How low can the lattice energy of rigid-ion Mg₄P₂O be, over all crystal structures?

Ions are modelled as classical hard spheres with central point charges: Mg²⁺ of radius 0.7 Å, P³⁻ of radius 2.1 Å and O²⁻ of radius 1.4 Å. Two ions that don't overlap have the energy Z_i Z_j/r, with r in Å, so the unit is e²/(4πε₀ Å), about 14.4 eV. The radii only define a model, which needn't reproduce a real compound. Bound E₀, the infimum of the Ewald energy per formula unit over all periodic arrangements with the composition Mg₄P₂O, at any density and with any cell.

Bounds are rounded outwards (lower ones down, upper ones up), and the separate crystals' energies up. Gaps come from the printed bounds, as does the final percentage saved, which is rounded up.

Onsager spreads each charge over its ion's surface. By Newton's theorem no pair energy changes, and the total with the self-energies Z²/(2R) is a nonnegative field energy. So E₀ ≥ −(16/0.7 + 18/2.1 + 4/1.4)/2 ≈ −(22.8571 + 8.5714 + 2.8571)/2 ≥ −17.15. Shells of like sign may overlap, since that only lowers their repulsion. So the cations' shells can grow by δ if the anions' shrink by δ. The best δ solves 16/(0.7 + δ)² = 18/(2.1 − δ)² + 4/(1.4 − δ)², and δ = 0.48 gives E₀ ≥ −(16/1.18 + 18/1.62 + 4/0.92)/2 ≈ −(13.5593 + 11.1111 + 4.3478)/2 ≥ −14.51.

The contact distances are Mg–Mg 1.4, Mg–P 2.8, Mg–O 2.1, P–P 4.2, P–O 3.5, O–O 2.8, and the radius ratios are 0.33 and 0.50. Each structure type (or its antitype) below has its free parameters tuned within a range and is shrunk until ions touch. Only the nearest shells are listed.
type | P around Mg | O around Mg | touching, to 0.5% | volume (Å³) | E, at most
K₂NiF₄ (c/a = 3.52) | 0.5 at 2.81, 4 at 2.97–2.99 | 1 at 2.10, 0.5 at 2.48 | Mg–P, Mg–O, P–P | 130 | −12.048
spinel | 3 at 2.80, 1 at 4.84 | 1 at 2.88, 3 at 4.99 | Mg–P, P–P | 210 | −11.238
The first is I4/mmm with a = 4.200 and c/a = 3.521, P at (0, 0, 0.358), O at (0, 0, 0), Mg at (0, 1/2, 0) and (0, 0, 0.168). Separate crystals, Mg₃P₂ (corundum type, −8.7959) + MgO (rock salt type, −3.3286), give −12.124, which is lower.
The K₂NiF₄ type lies 2.462 above the better smearing bound. No shells overlap in it, so all of that is field energy.

More generally, replace each pair energy by a smooth h_ij(r) that is no larger beyond contact. If the matrix of Fourier transforms ĥ_ij(k) is positive semidefinite, the sum of h over all pairs and self-pairs is a sum of squares over k, so E₀ ≥ −[4h_MgMg(0) + 2h_PP(0) + h_OO(0)]/2. A semidefinite program takes h_ij as a Gaussian-smoothed pair energy plus a polynomial in r² times a Gaussian, and interval arithmetic verifies it. Its dual is the relaxed optimum, a set of neighbour shells (uncertified, and counted only above 0.02 neighbours) that no crystal need have. Gaps are relative to the best lattice energy found.
method | P touching Mg | O touching Mg | h_MgMg(0), h_PP(0), h_OO(0) | lower bound | gap | seconds (per Gaussian width)
ionic radii | – | – | 5.714, 4.286, 2.857 | −17.15 | 41% | –
shifted radii | – | – | 3.390, 5.556, 4.348 | −14.51 | 20% | –
degree 3 | 4.66 | 2.32 | 2.708, 5.582, 4.741 | −13.37 | 10% | 0.8
degree 7 | 3.99 | 1.85 | 2.622, 5.452, 4.333 | −12.863 | 6.1% | 0.9
degree 15 | 3.93 | 1.77 | 2.621, 5.438, 4.265 | −12.813 | 5.7% | 1.9
degree 23 | 3.93 | 1.77 | 2.62039, 5.43798, 4.26448 | −12.811 | 5.7% | 4.0
So −12.811 ≤ E₀ ≤ −12.124.

nearest shells | relaxed optimum | K₂NiF₄ type
Mg around Mg | 11.1 at 3.27, 4.68 at 4.84 | 2 at 2.97, 4 at 3.25
P around Mg | 3.93 at 2.80, 3.68 at 4.58 | 0.5 at 2.81, 4 at 2.97–2.99
O around Mg | 1.77 at 2.10, 2.3 at 3.79 | 1 at 2.10, 0.5 at 2.48
P around P | 6.25 at 4.20, 8.71 at 5.92 | 5 at 4.20, 4 at 4.36
O around P | 5.61 at 3.50, 2.17 at 5.18 | 4 at 3.64, 1 at 5.29
O around O | 2.8 at 2.80, 4.95 at 4.43 | 4 at 4.20, 4 at 5.94
Without the hard cores between like charges, the bound falls to −13.001, and the optimum has P–P pairs at 4.18, P–O pairs at 3.26 and O–O pairs at 2.36.

So forming Mg₄P₂O from the separate crystals above can save at most 5.7% of their lattice energy.